He⁺ in a hard sphere with a transverse electric field and a trigonal field

In atomic units and without spin, H = ½p² − 2/r + 20x + 6(x³ − 3xy²) in the continuum ball r < 1, with ψ = 0 at its wall. Enclose E, the lowest level with odd parity in y and odd parity in z. Levels are counted within that sector.

Bounds are rounded outwards (lower ones and floors down, upper ones up). Gaps come from the printed numbers.

Split off U = 20x + 6(x³ − 3xy²), which is at least −20 − 6 = −26 in the ball. The rest separates, and local energies bound its first levels:
level | orbital (m) | at least | with U = −26
1 | 3d (1) | 13.31 | −12.69
2 | 4f (2) | 21.36 | −4.64
3 | 5g (1) | 30.58 | 4.58
4 | 5g (3) | 30.58 | 4.58
5 | 4d (1) | 37.25 | 11.25
6 | 6h (2) | 40.98 | 14.98
7 | 6h (4) | 40.98 | 14.98
8 | 5f (2) | 50.52 | 24.52

Try f = r²(1 − r)Y(2, 1), where Y(ℓ, m) are normalized spherical harmonics with Condon–Shortley signs, taken real and going as sin mφ.
  xY(2, 1) = r[−(√7/7)Y(3, 2)], and ⟨r⟩ = 7/10.
  (x³ − 3xy²)Y(2, 1) = r³[(2√7/21)Y(3, 2) − (4√231/231)Y(5, 4) − (2√77/231)Y(5, 2)], and ⟨r³⟩ = 21/55.
With ⟨½p²⟩ = 18 and ⟨1/r⟩ = 3/2, E ≤ 18 − 3 ≤ 15.00, and the variance is 160.7. Temple's bound E ≥ ⟨H⟩ − variance/(ρ − ⟨H⟩) needs a floor ρ under level 2 but above ⟨H⟩, and −4.64 is too low.

To raise it, replace U by sU − 26(1 − s), so that every level rises with s. A floor ρ for one level then stays valid at larger s. There, each negative root of (H − ρ)v = μ(H − ρ)²v in a basis gives a floor ρ + 1/μ for one of the levels below (Lehmann). With 308 polynomials, and each s chosen beforehand from their Ritz values:
s | floor used | new floors, from level 1 | seconds, given the matrices
0.35 | 24.52 for level 8 | −3.90, 4.28, 13.51, 13.60, 20.22, 23.96, 24.05 | 0.03
0.45 | 23.96 for level 6 | −1.49, 6.76, 16.00, 16.15, 22.74 | 0.03
0.7 | 22.74 for level 5 | 4.31, 12.85, 22.11, 22.46 | 0.03
1 | 22.11 for level 3 | 10.90, 19.93 | 0.03
With ρ = 19.93 as the floor for level 2, the single function f gives E ≥ 15.000 − 160.7/4.93 ≥ −18. Three orthogonal functions, each normalized, do better:
function | row of H | row of H² | coefficient
r²(1 − r)Y(2, 1) | 15.000, 7.237, −4.771 | 385.70, 811.34, −199.16 | 30
r²(1 − r)(r − 7/10)Y(2, 1) | 7.237, 44.524, −1.566 | 811.34, 3710.85, −192.80 | −7
r³(1 − r)Y(3, 2) | −4.771, −1.566, 24.750 | −199.16, −192.80, 1065.86 | 1
That mixture has ⟨H⟩ ≈ 12402.55/950 ≈ 13.055, ⟨H²⟩ ≈ 180014.31/950 ≈ 189.49 and variance 19.1, so 10.2 ≤ E ≤ 13.1.

Lehmann's lower bound is Temple's for the best mixture. Here it and Ritz's upper bound use polynomials in r, x, y and z that vanish at the wall, and Δ ≈ 9.03 is the distance to level 2.
degree | functions | Lehmann from 19.93 | Ritz | gap/Δ | seconds, given the matrices
3 | 1 | −18 | 16 | 3.8 | 0.003
4 | 3 | 10.2 | 11.9 | 0.19 | 0.004
5 | 7 | 10.80 | 11.10 | 0.033 | 0.003
6 | 13 | 10.885 | 10.940 | 0.0061 | 0.003
7 | 22 | 10.9019 | 10.9101 | 9.1e-4 | 0.003
9 | 50 | 10.90456 | 10.90500 | 4.9e-5 | 0.005
11 | 95 | 10.904926 | 10.904939 | 1.4e-6 | 0.008
13 | 161 | 10.904937735 | 10.904937831 | 1.1e-8 | 0.02
The first floor, −4.64, is below E itself.

The best function has ⟨x⟩ ≈ −0.253 (f has 0) and ⟨x³ − 3xy²⟩ ≈ 0.0593 (f has 0), and its largest weights are 0.7562 on Y(2, 1), 0.2155 on Y(3, 2), 0.0231 on Y(4, 3), 0.0027 on Y(5, 4) and 0.0021 on Y(4, 1) (uncertified).

Scaling the applied fields:
factor | steps in s | level 2's floor before | after | lower | upper
0.1 | 1 | 18.76 | 21.35 | 13.2854 | 13.2855
0.3 | 1 | 13.56 | 21.23 | 13.0887 | 13.0888
0.7 | 3 | 3.16 | 20.65 | 12.1169 | 12.1170
1 | 4 | −4.64 | 19.93 | 10.9049 | 10.9050
1.3 | 6 | −12.44 | 19.00 | 9.3118 | 9.3119